Ranking five arrangements of LiH₆⁷⁺ at R = 1.5 bohr

Two electrons move in the continuum around fixed charges Z = 3, 1, 1, 1, 1, 1 and 1. In atomic units Ĥ is the sum of h = −∇²/2 − ΣZ/r for each electron and the Coulomb energies among the electrons and among the centres. With R = 1.5, the shapes are:
(a) H(1), H(2), H(3), Li, H(4), H(5) and H(6) lie on a line in that order, with spacing R (D∞h)
(b) H(1), H(2), Li, H(3), H(4), H(5) and H(6) lie on a line in that order, with spacing R (C∞v)
(c) H(1), Li, H(2), H(3), H(4), H(5) and H(6) lie on a line in that order, with spacing R (C∞v)
(d) Li, H(1), H(2), H(3), H(4), H(5) and H(6) lie on a line in that order, with spacing R (C∞v)
(e) H(1) and H(2) are the poles of a pentagonal bipyramid with every edge R, and Li, H(3), H(4), H(5) and H(6) go round its equator (C2v, with H(1) at (0.79, 0, −0.28))
How are their lowest singlets and triplets ordered?

Bounds are rounded outwards (lower ones down, upper ones up). Widths come from the printed bounds.

Each shape's own Coulomb energy, and certified bounds on its lowest one-electron levels, are:

shape | centres' energy | lower bounds on the levels of h
(a) | 4·1/1.5 + 2·3/1.5 + 3·1/3 + 2·3/3 + 2·1/4.5 + 2·3/4.5 + 3·1/6 + 2·1/7.5 + 1/9 ≈ 12.322 | 1σg −6.952, 1σu −4.000, 2σg −3.742
(b) | 4·1/1.5 + 2·3/1.5 + 3·1/3 + 2·3/3 + 3·1/4.5 + 3/4.5 + 2·1/6 + 3/6 + 2·1/7.5 + 1/9 ≈ 12.211 | 1σ −6.912, 2σ −3.983, 3σ −3.640
(c) | 4·1/1.5 + 2·3/1.5 + 4·1/3 + 3/3 + 3·1/4.5 + 3/4.5 + 2·1/6 + 3/6 + 1/7.5 + 3/7.5 + 1/9 ≈ 11.811 | 1σ −6.696, 2σ −3.902, 3σ −3.390
(d) | 5·1/1.5 + 3/1.5 + 4·1/3 + 3/3 + 3·1/4.5 + 3/4.5 + 2·1/6 + 3/6 + 1/7.5 + 3/7.5 + 3/9 = 10.7 | 1σ −6.150, 2σ −3.711, 3σ −3.353
(e) | 11·1/1.5 + 4·3/1.5 + 1/1.577 + 3·1/2.427 + 2·3/2.427 ≈ 19.676 | 1a₁ −8.083, 2a₁ −5.915, 1b₂ −5.033

The electrons' repulsion is positive, so filling those levels gives a lower bound, called bare. Bazley's bound restores part of the repulsion, by the Cauchy–Schwarz inequality 1/r₁₂ ≥ (Q r₁₂ Q)⁻¹ on a set Q of orbital pairs. Correlated Gaussians give the upper bound. If that lies below Bazley's bound ρ on the next level of the same symmetry (or a later one, if several are treated together), their residual, weighted by the inverse kinetic energy, gives a third lower bound (Temple and Lehmann). The lowest singlet has no node and so is totally symmetric, while for other spins the lower bounds are taken over every symmetry and Gaussians are tried in the likeliest. The leading configurations' weights are uncertified. Energies below include the centres' own, unrounded. Each enclosure's width is divided by the difference between the table's highest and lowest upper bounds, and braces group overlapping enclosures.

singlet | lowest found | bare | Bazley | best enclosure | width
(a) | ¹Σg⁺ (1σg)² 96% | −1.582 | −0.021 | [0.1368953, 0.1369178] | 0.00045%
(b) | ¹Σ⁺ (1σ)² 96% | −1.613 | −0.048 | [0.1365392, 0.1365560] | 0.00033%
(c) | ¹Σ⁺ (1σ)² 96% | −1.581 | −0.026 | [0.1339483, 0.1339684] | 0.00040%
(d) | ¹Σ⁺ (1σ)² 96% | −1.600 | −0.081 | [0.0977520, 0.0977667] | 0.00029%
(e) | ¹A₁ (1a₁)² 93% | 3.509 | 4.997 | [5.128640, 5.129189] | 0.011%

So (d) < (c) < (b) < (a) < (e), with (d) the lowest of these by at least 0.0361816. Of 10 comparisons with the upper bounds, the bare bounds settle 4, Bazley's 4 and the best 10. Without the centres' energy the order is (e) < (a) < (b) < (c) < (d).

triplet | lowest found | bare | Bazley | best enclosure | width
(a) | ³Σu⁺ 1σg 1σu 95% | 1.370 | 2.001 | [2.017168, 2.017301] | 0.0026%
(b) | ³Σ⁺ 1σ 2σ 89% | 1.316 | 1.904 | [1.93244, 1.93491] | 0.048%
(c) | ³Σ⁺ 1σ 2σ 86% | 1.213 | 1.740 | [1.74825, 1.75039] | 0.042%
(d) | ³Σ⁺ 1σ 2σ 75% | 0.839 | 1.264 | [1.26616, 1.26894] | 0.055%
(e) | ³A₁ 1a₁ 2a₁ 98% | 5.677 | 6.339 | [6.36218, 6.36325] | 0.021%

So (d) < (c) < (b) < (a) < (e), with (d) the lowest of these by at least 0.47931. Of 10 comparisons with the upper bounds, the bare bounds settle 6, Bazley's 10 and the best 10. Without the centres' energy the order is (e) < (a) < (b) < (c) < (d).